Replacing the long-range repulsion in a seven-dot piece of the triangular lattice by a short-range lower bound

The dots, with one orbital each, lie on a triangular grid:

 1       2
   3   4   5
 6       7

The eight nearest-neighbour bonds are 3–4–5, 1–3, 2–4, 2–5, 3–6, 4–7 and 5–7. The Hamiltonian is H = −t Σ hᵢⱼ + U Σ nᵢ↑nᵢ↓ + Σ Vᵢⱼnᵢnⱼ, where hᵢⱼ = Σσ (c†ᵢσ cⱼσ + h.c.) hops along a bond. Here t = 1 and U = 6, so energies are in units of t. The last sum has each pair of dots once. At r spacings apart, Vᵢⱼ is 2/r rounded to 0.01.

E₀ is the lowest energy of this finite extended Hubbard model with seven electrons. How much of the repulsion can a short-range model keep, while staying below it as an operator?

Bounds are rounded outwards (lower ones down, upper ones up), and the uniform repulsion W is rounded down. Errors come from the printed numbers.

Up to one-body terms the repulsion is ½Σᵢⱼ Vᵢⱼnᵢnⱼ, with Vᵢᵢ = U. Its rows for inequivalent dots are:
dot 1: 6.00, 1.00, 2.00, 1.15, 0.76, 1.15, 0.76
dot 2: 1.00, 6.00, 1.15, 2.00, 2.00, 0.76, 1.15
dot 3: 2.00, 1.15, 6.00, 2.00, 1.00, 2.00, 1.15
dot 4: 1.15, 2.00, 2.00, 6.00, 2.00, 1.15, 2.00
dot 5: 0.76, 2.00, 1.00, 2.00, 6.00, 0.76, 2.00

Put xᵢ = nᵢ − ρᵢ, with ρ = (1.1, 1.23, 0.81, 0.62, 0.91, 1.1, 1.23) rounded from the symmetry-averaged density of H's numerical ground state, so that Σxᵢ = 0; all eigenvalues below are on such neutral vectors. If V − W is positive semidefinite on them, dropping ½x·(V − W)x can only lower the energy. This is Onsager's argument, and it leaves the repulsion W and a one-body potential. The simpler model's ground state, tried in the full H, also gives an upper bound. A uniform on-site W can be as large as V's least eigenvalue, 3.306, whose charge pattern is (0.25, −0.26, −0.61, 0.61, 0.01, 0.25, −0.26). With W = 3.3, the dropped term's mean in H's numerical ground state is spread over V's eigenvectors as follows.

eigenvalue v | ⟨x²⟩ along it | ½(v − 3.3)⟨x²⟩
3.306 | 0.4029 | 0.001
3.655 | 0.3805 | 0.068
4.221 | 0.3639 | 0.168
4.610 | 0.2050 | 0.134
5.090 | 0.1990 | 0.178
6.848 | 0.0397 | 0.070

A small semidefinite program then chooses, for each of two ranges, a W that is positive semidefinite on neutral vectors and makes that mean nearly least, and V − W ⪰ 0 is checked exactly after rounding. The table has one entry of each symmetry class where some W isn't 0.

dot or pair | V | W on-site | W up to one bond
1 | 6.00 | 4.81 | 4.56
2 | 6.00 | 3.15 | 4.64
3 | 6.00 | 2.41 | 4.46
4 | 6.00 | 3.50 | 4.40
5 | 6.00 | 3.97 | 5.23
1–3 | 2.00 | 0 | 0.61
2–4 | 2.00 | 0 | 0.59
2–5 | 2.00 | 0 | 1.01
3–4 | 2.00 | 0 | 0.60
4–5 | 2.00 | 0 | 0.83

Each interacting model's energy is certified by Cholesky factorization in every spin sector, in about 0.1 s. The best determinant found gives 25.461, which is 0.723 above the last row's upper bound. Errors are measured from that bound, as shares of this correlation energy.

W | largest eigenvalue of V − W | dropped term's mean in H's state | Σ⟨nᵢ↑nᵢ↓⟩ in the simpler model | E₀ ≥ | E₀ ≤ | lower bound's error
none (Hartree) | 6.85 | 3.244 | 2.24 | 18.435 | 30.218 | 872%
uniform on-site | 3.55 | 0.619 | 1.46 | 23.537 | 25.275 | 166%
on-site | 3.27 | 0.417 | 1.33 | 24.104 | 25.213 | 88%
up to one bond | 1.01 | 0.076 | 0.97 | 24.659 | 24.740 | 11%
all of V | 0.00 | 0.000 | 0.95 | 24.737 | 24.738 | –

A lower bound loses the dropped mean plus whatever the simpler model gains by relaxing: in the row “uniform on-site”, 0.619 + 0.582 = 1.201. Cutting V off in the fluctuations x, while keeping the one-body potential, isn't safe. Taking U alone or U and the bonds' Vᵢⱼ as W leaves least eigenvalues of −2.69 and −2.40 in V − W, and gives energies of about 26.070 and 24.773, both above E₀.